Is the CCSD density matrix that of any state? Cyanamide (H₂NCN) with C–N1 at 2.3 Å, (10e, 9o)

The model geometry is Cs, with these bond lengths in Å: C–N1 1.33; C–N2 1.16; N1–H1, N1–H2 1.01. Angles: N1–C–N2 180°, H1–N1–C 118°, H1–N1–H2 116°. From there C–N1 is set to 2.3 Å, the pieces moving rigidly. H is the Coulomb Hamiltonian of 10 electrons in the 9 natural orbitals of a ¹A′ CASSCF/cc-pVDZ solution, with 6 inner orbitals (5 a′, 1 a″) kept full. This finite model is defined by its integrals in double precision, and its lower bounds say nothing about the continuum.

Orbitals (Cs labels; main atomic weights):
1 (a′): σ(C–N2); N2 2s 72%, C 2p 17%
2 (a′): σ(C–N2); N2 2p 66%, C 2s 25%
3 (a′): π(C–N2); N2 2p 54%, C 2p 45%
4 (a″): π(C–N2); N2 2p 54%, C 2p 46%
5 (a′): σ(C–N1); N1 2p 48%, C 2p 27%
6 (a′): σ*(C–N1); N1 2p 49%, C 2s 22%
7 (a″), 8 (a′): π*(C–N2); C 2p 54%, N2 2p 45%
9 (a′): σ*(C–N2); C 2p 31%, N2 2p 24%, C 2s 21%

The determinant Φ with occupations |222220000⟩ lies at −147.6833 hartree. E is H's lowest singlet eigenvalue, in millihartree (mEh) from there, and −E will be called the correlation energy. Which positivity conditions do the CCSD moments break, and does that take the CCSD energy below E?

Energy bounds are rounded outwards (lower ones down, upper ones up), and the Hartree–Fock, MP2, CCSD and CCSD(T) energies towards E. The bounds' gaps, and the percentages that follow, come from the printed numbers.

⟨H⟩ is linear in the one- and two-electron density matrices (the moments), so its minimum under conditions that every state obeys is a lower bound, here certified in interval arithmetic. The minimizing moments are called the optimum. With annihilators a, occupations n = a†a and their total N, ⟨B†B⟩ ≥ 0 for any linear combination B of monomials aa (D), a†a† (Q) or a†a (G). For aaa (T1) or a†aa (T2), the three-electron terms cancel in ⟨B†B + BB†⟩ ≥ 0. The moments are spin-invariant, and obey the sum rules ⟨X(N − 10)⟩ = ⟨XS_z⟩ = 0 for X = 1 or a†a.

Full CI (2,744 ¹A′ functions) gives a state Ψ with the leading weights |222220000⟩ 0.744, |222202000⟩ 0.162, |221120110⟩ 0.015, |222020200⟩ 0.012, |220220020⟩ 0.012, |222111100⟩ 0.0054. Ψ proves E ≤ −236.224 and is numerically exact, so a lower bound's gap to that is its own slack. MP2, CCSD (iterated from the CISD amplitudes) and CCSD(T) are floating-point values for the same H, on the restricted Hartree–Fock solution that Φ relaxes to. Its HOMO–LUMO gap is 0.42 hartree. In mEh from Φ, it lies at −2.189, MP2 at −185.751, CCSD at −229.086 and CCSD(T) at −235.122.

The CCSD moments are symmetrized matrix elements between its left (Λ) and right states. They obey the sum rules and give its energy, but since the two states differ, squares need not be positive. Like the optima, they are uncertified. In this selection, n with no arrow counts both spins, and S is an orbital's spin.
rounded mean of | Ψ | CCSD | DQG+T1+T2 | DQG
n₁ | 1.992 | 1.993 | 1.992 | 1.985
n₂ | 1.969 | 1.977 | 1.968 | 1.946
n₃ | 1.929 | 1.932 | 1.925 | 1.893
n₄ | 1.928 | 1.932 | 1.925 | 1.893
n₅ | 1.633 | 1.656 | 1.632 | 1.634
n₆ | 0.379 | 0.351 | 0.382 | 0.448
n₇ | 0.076 | 0.072 | 0.080 | 0.090
n₈ | 0.076 | 0.072 | 0.079 | 0.090
n₉ | 0.017 | 0.016 | 0.018 | 0.022
a†₆↑a†₆↓a₅↓a₅↑ | −0.372 | −0.364 | −0.371 | −0.355
a†₇↑a†₇↓a₄↓a₄↑ | −0.125 | −0.126 | −0.127 | −0.127
a†₈↑a†₈↓a₃↓a₃↑ | −0.124 | −0.126 | −0.126 | −0.127
S₄·S₇ | −0.015 | −0.012 | −0.015 | −0.015
S₃·S₈ | −0.015 | −0.012 | −0.015 | −0.015

An eigenvalue is the least value of a condition's mean square over B with coefficients of norm 1. For the CCSD moments:
condition | eigenvalue | its operator B
D | −0.00049 | 0.73 a₈↓a₈↑ − 0.62 a₇↓a₇↑ + 0.16 a₈↓a₆↑ − 0.16 a₈↑a₆↓ − 0.11 a₉↓a₈↑ + …
Q | −0.00081 | 0.51 a†₄↑a†₄↓ + 0.51 a†₃↑a†₃↓ − 0.46 a†₅↑a†₅↓ + 0.30 a†₂↑a†₅↓ − 0.30 a†₂↓a†₅↑ + …
G | −0.0014 | 0.60 a†₄↑a₇↓ − 0.59 a†₃↑a₈↓ + 0.46 a†₅↑a₆↓ − 0.15 a†₆↑a₅↓ − 0.13 a†₂↑a₆↓ + …
T1 | −0.00044 | 0.57 a₇↓a₇↑a₁↑ − 0.56 a₈↓a₈↑a₁↑ + 0.38 a₇↓a₇↑a₂↑ − 0.38 a₈↓a₈↑a₂↑ + 0.12 a₇↓a₆↑a₄↑ + …
T2 | −0.0045 | 0.41 n₆↓a₆↑ + 0.39 a†₆↓a₅↓a₅↑ − 0.31 n₅↓a₆↑ − 0.30 n₅↑a₆↑ + 0.19 a†₅↓a₆↓a₆↑ + …

CCSD violates D, for example on orbitals 3, 4 [π(C–N2)] and 7, 8 [π*(C–N2)]. Take B₁ = a₄↓a₃↑, B₂ = a₄↑a₃↓ and B₃ = a₈↓a₇↑.
rounded mean of | Ψ | CCSD
B₁†B₁ = n₃↑n₄↓ | 0.93771 | 0.93896
B₂†B₂ = n₃↓n₄↑ | 0.93771 | 0.93896
B₃†B₃ = n₇↑n₈↓ | 0.00941 | 0.00739
B₁†B₂ = a†₃↑a†₄↓a₄↑a₃↓ | −0.00512 | −0.00562
B₁†B₃ = a†₃↑a†₄↓a₈↓a₇↑ | 0.03352 | 0.03580
B₂†B₃ = a†₃↓a†₄↑a₈↓a₇↑ | −0.07884 | −0.07695
For B = B₁ − 2B₂ − 23B₃, the last column gives ⟨B†B⟩ = 0.93896 + 4×0.93896 + 529×0.00739 + 4×0.00562 − 46×0.03580 − 92×0.07695 = −0.09961, against 0.89172 in Ψ.

CCSD violates Q, for example on orbitals 2 [σ(C–N2)], 4 [π(C–N2)] and 7 [π*(C–N2)]. Take B₁ = a†₇↑a†₇↓, B₂ = a†₄↑a†₄↓ and B₃ = a†₂↑a†₂↓.
rounded mean of | Ψ | CCSD
B₁†B₁ = (1−n₇↑)(1−n₇↓) = 1 − n₇↑ − n₇↓ + n₇↑n₇↓ | 0.9438 | 0.9466
B₂†B₂ = (1−n₄↑)(1−n₄↓) = 1 − n₄↑ − n₄↓ + n₄↑n₄↓ | 0.0176 | 0.0168
B₃†B₃ = (1−n₂↑)(1−n₂↓) = 1 − n₂↑ − n₂↓ + n₂↑n₂↓ | 0.0038 | 0.0031
B₁†B₂ = a₇↓a₇↑a†₄↑a†₄↓ = a†₄↑a†₄↓a₇↓a₇↑ | −0.1249 | −0.1262
B₁†B₃ = a₇↓a₇↑a†₂↑a†₂↓ = a†₂↑a†₂↓a₇↓a₇↑ | −0.0320 | −0.0297
B₂†B₃ = a₄↓a₄↑a†₂↑a†₂↓ = a†₂↑a†₂↓a₄↓a₄↑ | 0.0051 | 0.0049
For B = B₁ + 8B₂ − 3B₃, the last column gives ⟨B†B⟩ = 0.9466 + 64×0.0168 + 9×0.0031 − 16×0.1262 + 6×0.0297 − 48×0.0049 = −0.0265, against 0.0532 in Ψ.

CCSD violates G, for example on orbitals 3, 4 [π(C–N2)] and 7, 8 [π*(C–N2)]. Take B₁ = a†₈↑a₄↓, B₂ = a†₇↑a₃↓ and B₃ = a†₄↑a₈↓.
rounded mean of | Ψ | CCSD
B₁†B₁ = n₄↓(1−n₈↑) = n₄↓ − n₄↓n₈↑ | 0.93462 | 0.93625
B₂†B₂ = n₃↓(1−n₇↑) = n₃↓ − n₃↓n₇↑ | 0.93454 | 0.93619
B₃†B₃ = (1−n₄↑)n₈↓ = n₈↓ − n₄↑n₈↓ | 0.00836 | 0.00628
B₁†B₂ = a†₄↓a₈↑a†₇↑a₃↓ = −a†₄↓a†₇↑a₈↑a₃↓ | −0.00182 | −0.00210
B₁†B₃ = a†₄↓a₈↑a†₄↑a₈↓ = −a†₄↑a†₄↓a₈↓a₈↑ | 0.01217 | 0.01312
B₂†B₃ = a†₃↓a₇↑a†₄↑a₈↓ = a†₃↓a†₄↑a₈↓a₇↑ | −0.07884 | −0.07695
For B = B₁ − 4B₂ − 46B₃, the last column gives ⟨B†B⟩ = 0.93625 + 16×0.93619 + 2116×0.00628 + 8×0.00210 − 92×0.01312 − 368×0.07695 = −0.30407, against 3.45882 in Ψ.

The lower bounds L are:
conditions | L | gap over −E | seconds
DQ | −1527.038 | 546% | 0.8
DQG | −268.745 | 14% | 1.1
DQG+T1 | −250.452 | 6.0% | 2.5
DQG+T1+T2 | −238.113 | 0.80% | 23
Each comes with an identity ⟨H⟩ − L = a sum of squares, which holds for any moments that obey the sum rules. Split by condition, the certificates found give, in mEh:
certificate | moments | D | Q | G | T1 | T2 | rounding | ⟨H⟩ − L
DQ | Ψ | 228.932 | 1061.881 | – | – | – | 0.001 | 1290.814
DQ | CCSD | 228.312 | 1069.641 | – | – | – | −0.001 | 1297.952
DQG | Ψ | 3.955 | 5.536 | 23.029 | – | – | 0.001 | 32.521
DQG | CCSD | 4.011 | 5.834 | 29.814 | – | – | 0.000 | 39.659
DQG+T1 | Ψ | 0.183 | 1.061 | 5.296 | 7.688 | – | 0.000 | 14.228
DQG+T1 | CCSD | 0.136 | 1.366 | 11.243 | 8.621 | – | 0.000 | 21.366
DQG+T1+T2 | Ψ | 0.000 | 0.097 | 0.589 | 0.022 | 1.180 | 0.001 | 1.889
DQG+T1+T2 | CCSD | 0.000 | 0.159 | 3.341 | 0.145 | 5.382 | 0.000 | 9.027

CCSD is at least 7.138 mEh above E (about 3.0% of −E), although no state has its moments. CCSD(T) is at least 1.102 mEh above E (about 0.47% of −E). MP2 is at least 50.473 mEh above E (about 21% of −E).